Model of an ion on sidebands of two modes with a Stark term: lowest level of a sector

A doublet (σz = ±1, σ₊ = σ₋† = |↑⟩⟨↓|) couples to untruncated oscillators a and b. In units of a's quantum,
H = a†a + b†b + 2.5σz − 0.5σz a†a + 0.1(a²σ₊ + a†²σ₋) + (b†σ₊ + bσ₋).
Enclose the lowest energy E among the states that H connects to |0,0,↑⟩ (no quanta in a, none in b).

Bounds are rounded outwards (lower ones down, upper ones up). Gaps, misses and percentage errors come from the printed numbers.

bσ₋ annihilates |0,0,↑⟩, and a†²σ₋ and b†σ₊ alternately generate |0,0,↑⟩, |2,0,↓⟩, |2,1,↑⟩, |4,1,↓⟩, |4,2,↑⟩, …. In this chain d(n) = ⟨n|H|n⟩ and β(n) = ⟨n−1|H|n⟩², counting sites from 0.
|2j,j,↑⟩: d(2j) = 2j + j + 2.5 − 0.5(2j) = 2j + 2.5, β(2j) = j.
|2j+2,j,↓⟩: d(2j+1) = (2j+2) + j − 2.5 + 0.5(2j+2) = 4j + 0.5, β(2j+1) = 0.01(2j+2)(2j+1).
Thus d = 2.5, 0.5, 4.5, 4.5, 6.5, 8.5, 8.5, 12.5, … and β = 0, 0.02, 1, 0.12, 2, 0.3, 3, 0.56, ….

For any weight q > 0, a link can lower the energy by at most qψ(n)² + (β/q)ψ(n−1)², by a completed square. So H ≥ diag R, with R(n) = d(n) − q(n) − β(n+1)/q(n+1) and q(0) = 0. The weights q(2j) = 1.6j and q(2j+1) = 0.05(2j+2) give
R(2j) = 2j + 2.5 − 1.6j − 0.2(2j+1) = 2.3,
R(2j+1) = 4j + 0.5 − 0.05(2j+2) − 0.625 = 3.9j − 0.225.
So R = 2.3, −0.225, 2.3, 3.675, 2.3, … and E ≥ R(1) = −0.225.

Now keep sites 0 to 3 exact. For the tail, q(2j) = 1.6j and q(2j+1) = 0.8(2j+2) give
R(2j) = 2j + 2.5 − 1.6j − 0.0125(2j+1) = 0.375j + 2.4875,
R(2j+1) = 4j + 0.5 − 0.8(2j+2) − 0.625 = 2.4j − 1.725.
Beyond site 3, R(n) ≥ R(5) = 3.075 ≥ x = 0.2536, so there the pivots of H − x, eliminated inwards by p(n) = d(n) − x − β(n+1)/p(n+1), are at least q(n). From q(4) = 3.2, rounding down:
p(3): 4.2464 − 2/3.2 → 3.6214
p(2): 4.2464 − 0.12/3.6214 → 4.2132
p(1): 0.2464 − 1/4.2132 → 0.009
p(0): 2.2464 − 0.02/0.009 → 0.0241
All are positive, so E ≥ 0.2536. The state ψ = (3, −50, 12, −1) has Σψ² = 2654 and Σdψ² = 22.5 + 1250 + 648 + 4.5 = 1925, and the links subtract 2(150√0.02 + 600√1 + 12√0.12) ≥ 1250.74, so ⟨H⟩ ≤ (1925 − 1250.74)/2654 ≤ 0.2541.

The coupling lowers the level by S = d(1) − E ≈ 0.246. Each row is a separate certificate, whose pivots keep more digits than the worked ones.
last site kept | lower (pivots) | upper (chain cut there) | gap/S | time
1 | −0.14 | 0.50 | 2.6 | 3 ms
2 | 0.2535 | 0.2555 | 0.0081 | 3 ms
3 | 0.25374 | 0.25401 | 0.0011 | 3 ms
4 | 0.2538777 | 0.2538791 | 5.7e-6 | 3 ms
5 | 0.253878224 | 0.253878289 | 2.6e-7 | 4 ms

The bound −0.225 misses by 195% of S, of which 30% is ⟨R⟩ − R(1) and 70% the dropped squares. Uncertified, ⟨a†a⟩ ≈ 1.99, ⟨b†b⟩ ≈ 0.0535 and ⟨σz⟩ ≈ −0.886.

Second-order perturbation theory about site 1 gives 0.5 − 0.02/2 − 1/4 ≈ 0.240, which is too low by 5.6% of S.

With the couplings scaled by λ, new round weights, and the miss and S taken from each row's upper bound:
λ | bound from the least R | E | its miss/S
0.25 | 0.4460 | [0.4838, 0.4839] | 235%
0.5 | 0.2840 | [0.4359, 0.4360] | 238%
1.5 | −1.180 | [−0.024, −0.023] | 221%
2 | −2.400 | [−0.372, −0.371] | 233%
3 | −6.13 | [−1.22, −1.21] | 288%